Is there a gap in a weighted Fredkin chain?

Each site of an infinite chain has the states |u⟩, |d⟩, and H = Σhᵢ, where hᵢ acts on 3 consecutive sites as P₁ + 2P₂ + P₃, with orthogonal projectors on
P₁: |udu⟩ − 2|uud⟩
P₂: 2|dud⟩ − 3|udd⟩
P₃: |uuu⟩
Bound Δ, the infimum of the positive spectrum over all finite defects and domain walls between zero-energy states.

All bounds are rounded outwards (lower ones down, upper ones up). The percentage width comes from the printed bounds, as does the percentage after “at least”, which is rounded down.

The moves conserve the count N(d). Up to period 3, the repeating pattern on which no term acts is d.

Upper bounds. H maps a finite defect in such patterns only to other shapes and positions of it, and any positive level among these is at least Δ (z is the Bloch phase per step, tried at ±1). A search of hundreds of defects for low levels gave this example:
- …ddd u ddd… only hops, in steps of 1. On it 13H = 26 − 12z − 12z⁻¹. At z = 1 this is 2/13.

On 4 sites, h₁+h₂ splits the strings on which it acts into connected classes:
uuuu: 2
uuud uudu uduu: [[9,−2,0], [−2,5,−2], [0,−2,1]]/5, characteristic polynomial (x − 1)(25x² − 50x + 1), eigenvalues (5 − 2√6)/5, 1, (5 + 2√6)/5
uudd udud: [[142,−86], [−86,53]]/65, characteristic polynomial 65x² − 195x + 2, eigenvalues 0.0103, 2.99
uddu duud dudu: [[90,0,−60], [0,52,−26], [−60,−26,53]]/65, characteristic polynomial x(65x² − 195x + 122), eigenvalues 0, 0.889, 2.11
uddd dudd ddud: [[18,−12,0], [−12,26,−12], [0,−12,8]]/13, eigenvalues 0, 14/13, 38/13
duuu: 1

On 5 sites, h₁+h₂+h₃ has these classes:
uuuuu: 3
uuuud uuudu uuduu uduuu: [[14,−2,0,0], [−2,10,−2,0], [0,−2,5,−2], [0,0,−2,6]]/5, characteristic polynomial (x − 2)(25x³ − 125x² + 172x − 64), eigenvalues 0.608, 1.41, 2, 2.98
uuudd uudud uuddu uduud ududu: [[207,−86,0,0,0], [−86,105,0,−26,0], [0,0,142,0,−86], [0,−26,0,65,−26], [0,0,−86,−26,66]]/65, eigenvalues 0.0158, 0.644, 1.32, 3.07, …
uuddd ududd uddud duudd dudud: [[142,−86,0,0,0], [−86,143,−60,0,0], [0,−60,130,0,−60], [0,0,0,142,−86], [0,0,−60,−86,93]]/65, eigenvalues 0.00809, 0.722, 2.09, 3.29, …
udduu duuud duudu duduu: [[90,0,0,−60], [0,117,−26,0], [0,−26,65,−26], [−60,0,−26,53]]/65, characteristic polynomial 325x⁴ − 1625x³ + 2573x² − 1259x + 18, eigenvalues 0.0147, 0.906, 1.93, 2.15
udddu duddu dduud ddudu: [[90,−60,0,0], [−60,130,0,−60], [0,0,52,−26], [0,−60,−26,53]]/65, characteristic polynomial x(845x³ − 4225x² + 5936x − 2452), eigenvalues 0, 0.771, 1.27, 2.96
udddd duddd ddudd dddud: [[18,−12,0,0], [−12,26,−12,0], [0,−12,26,−12], [0,0,−12,8]]/13, characteristic polynomial x(x − 2)(169x² − 676x + 388), eigenvalues 0, (26 − 12√2)/13, 2, (26 + 12√2)/13
duuuu: 2
dduuu: 1

Lower bounds. Let εₘ be the least nonzero level of m consecutive terms with open ends. Terms more than 2 apart commute, so their products are ≥ 0, and ‖h‖ ≤ 2. Squaring the block and adding its translates, as Knabe did, then gives Δ ≥ (mεₘ − 2² × 2)/(m − 2), which no length below makes positive. More flexibly, a semidefinite program makes Σᵢⱼhᵢhⱼ/(m − |i − j|) − γΣhᵢ/m + Y⊗1 − 1⊗Y ≥ 0 on the block, where Y acts on the excited states of m − 1 terms, within each class of strings that they connect. Over all translates Y cancels and only distant products are missing, so H² ≥ γH and Δ ≥ γ.
m | largest matrix | εₘ ≥ | in the class of | unknowns in Y | γ | seconds
3 | 5 | 0.00809 | uuddd | 17 | fails (≈ −0.70) | 0.03
4 | 9 | 0.00717 | uudddd | 65 | fails (≈ −0.092) | 0.03
5 | 14 | 0.00677 | uuddddd | 219 | 0.0611 | 0.1
6 | 28 | 0.00660 | uudddddd | 749 | 0.0992 | 0.3
7 | 48 | 0.00652 | uuddddddd | 2561 | 0.123 | 4
8 | 90 | 0.00648 | uudddddddd | – | not run | 0.07
9 | 165 | 0.00647 | uuddddddddd | – | not run | 0.1

What mattered at m = 6. Each version of that inequality is limited by a worst block state (uncertified), whose products at distance 0, 1, … add up to about the best γ, in units of its energy. With Y = 0 it has 1, 3, 11, 55, 19, 11% of its energy on successive terms, whereas Y forces equal shares.
version | % of its energy in the leading parts of h | products by distance | γ
Y = 0 | P₁: 44, P₂: 38, P₃: 18 | 1.383, −0.868, −0.943, 0.0003, 0.0001, ≈0 | none
no products beyond distance 2 | P₂: 72, P₁: 18, P₃: 10 | 1.725, −0.376, −1.509 | none
full | P₂: 45, P₃: 35, P₁: 20 | 1.4531, −0.7634, −0.7275, 0.0826, 0.0418, 0.0128 | 0.0992

So 0.123 ≤ Δ ≤ 2/13, a width of 20% of the upper bound. The level ε₉ ≤ 0.00648, with ≈0, ≈0, ≈0, <1, <1, 3, 12, 58, 27% of its energy on successive terms, lies at least 94% below Δ: the ends put it inside the bulk gap.